Bounds from concavity in the ionic t–V model on the two-leg ladder at n = 1/4

Spinless fermions move on an infinite one-dimensional lattice with sites A, B, C and D in each cell. Each cell's bonds, with the far end's cell offset in brackets, are of two types:
  α (legs): A–C, B–D, C–A(1), D–B(1)
  β (rungs): A–B, C–D
Each site has three bonds.

  H = Σ_bonds [−t T_ij + V n_i n_j] + Σ_sites ε n_i,

with T_ij = c†_i c_j + h.c. and n_i = c†_i c_i. Here t = 1 and V = 1; ε = −1 on A and D; ε = 1 on B and C. There are n = 1/4 fermions per site, or 1 per cell, and e is the ground-state energy per site. Let x = 1 be the size of ε. What do energy bounds at other values of x prove about w = ⟨∂H/∂x⟩ per site, in any ground state at x = 1?

Bounds on e and w are rounded outwards (lower ones down, upper ones up). Gaps come from the printed numbers.

Here w = −0.5⟨n_i on A and D⟩ + 0.5⟨n_i on B and C⟩, averaged over equivalent terms. The ground state at x = 1 is a trial state at any other x, so e(x) ≤ e(1) + (x − 1)w. A lower bound at a larger x therefore limits w from below, and one at a smaller x from above.

Lower bounds come from Anderson's argument. In a symmetry-averaged state equivalent terms have equal means, so one cell of H − μ Σ n_i has the same mean as any cluster operator h with the same total coefficient for each type of term. That mean is at least the lowest level of h over all particle numbers. The equivalent sites are A ~ D and B ~ C. The coefficients are optimized on the sites A0 B0 C0 D0 A1 B1, and then on A0 B0 C0 D0 A1 B1 C1 D1 A2 B2 C2 D2 A3, in 3 s a point. Sites are named by position, so B1 is site B of cell 1. Upper bounds are from matrix-product states of bond dimension up to 56. The gap between the two is given relative to the energy that the upper bound gains over uncorrelated sites, filled at random so as to minimize just the on-site terms.

At x = 1, with sites numbered from 1 as listed, the coefficients on six sites, at μ = −1.04, round to
  h = −2.79(T_13 + T_35)/2 − 1.21(T_24 + T_46)/2 − 0.97(T_12 + T_56)/2 − 1.03 T_34 + 3(n_1 n_3 + n_3 n_5)/2 + (n_2 n_4 + n_4 n_6)/2 − 0.22(n_1 n_2 + n_5 n_6)/2 + 2.22 n_3 n_4 + 0.25(n_1 + n_5)/2 − 0.17 n_4 + 1.18(n_2 + n_6)/2 + 2.9 n_3.
With 0, 1, 2, … fermions the lowest levels are about 0.00, −1.486, −1.488, −1.487, −0.42, 1.32, 10.16. The proved minimum gives e ≥ [−1.4881 − 1.04]/4 ≥ −0.6321. A separate certificate, not shown, has less rounded coefficients, and its own minimum over all particle numbers gives −0.6316.

At x = 2, the coefficients on six sites, at μ = −1.95, round to
  h = −3.29(T_13 + T_35)/2 − 0.71(T_24 + T_46)/2 − 0.63(T_12 + T_56)/2 − 1.37 T_34 + 3.54(n_1 n_3 + n_3 n_5)/2 + 0.46(n_2 n_4 + n_4 n_6)/2 + 0.1(n_1 n_2 + n_5 n_6)/2 + 1.9 n_3 n_4 + 0.03(n_1 + n_5)/2 − 0.13 n_4 + 1.16(n_2 + n_6)/2 + 6.74 n_3.
The levels are about 0.00, −1.132, −1.131, −1.128, −0.19, 0.95, 13.80. The proved minimum gives e ≥ [−1.1319 − 1.95]/4 ≥ −0.7705. A separate certificate with less rounded coefficients gives −0.7703.

The table's other lower bounds, including all those on 13 sites, come from separate certificates that are not shown. Unless stated otherwise, what follows uses the better lower bound in each row.
x | lower bound, 6 sites | lower bound, 13 sites | upper bound | uncorrelated sites | gap
0 | −0.5774 | −0.5506 | – | – | –
0.25 | −0.5809 | −0.5540 | – | – | –
0.5 | −0.5913 | −0.5653 | −0.5525 | −0.1250 | 3.0%
0.75 | −0.6084 | −0.5838 | – | – | –
1 | −0.6316 | −0.6085 | −0.5984 | −0.2500 | 2.9%
1.5 | −0.6931 | −0.6733 | – | – | –
2 | −0.7703 | −0.7532 | −0.7470 | −0.5000 | 2.5%
3 | −0.9552 | −0.9420 | – | – | –
4 | −1.1639 | −1.1533 | – | – | –

The chords from x = 1 are:
  to 0: w ≤ (−0.5984 + 0.5506) ≤ −0.047
  to 0.25: w ≤ (−0.5984 + 0.5540)/0.75 ≤ −0.059
  to 0.5: w ≤ (−0.5984 + 0.5653)/0.5 ≤ −0.066
  to 0.75: w ≤ (−0.5984 + 0.5838)/0.25 ≤ −0.058
  to 1.5: w ≥ (−0.6733 + 0.5984)/0.5 ≥ −0.150
  to 2: w ≥ (−0.7532 + 0.5984) ≥ −0.155
  to 3: w ≥ (−0.9420 + 0.5984)/2 ≥ −0.172
  to 4: w ≥ (−1.1533 + 0.5984)/3 ≥ −0.185
So −0.150 ≤ w ≤ −0.066, from x = 1.5 and 0.5. The trial state has −0.115 (uncertified). With six sites the range is −0.172 to −0.023. The short chord to 0.75 is not the best, and over so small a step the gap 0.0101 amounts to 0.040 in w.

At x = 0.5 the best chords go to 1 and 0: w ≥ (−0.6085 + 0.5525)/0.5 ≥ −0.112 and w ≤ (−0.5525 + 0.5506)/0.5 ≤ −0.003, against −0.065 in the trial state.
At x = 2 the best chords go to 3 and 1.5: w ≥ (−0.9420 + 0.7470) ≥ −0.195 and w ≤ (−0.7470 + 0.6733)/0.5 ≤ −0.147, against −0.175 in the trial state.
Thus w falls by at least 0.035 from x = 0.5 to 2. Concavity also fills in the table: e(1.25) is at least the average of −0.6085 and −0.6733, so at least −0.6409, and at most −0.5984 + 0.25 × (−0.066) ≤ −0.6149.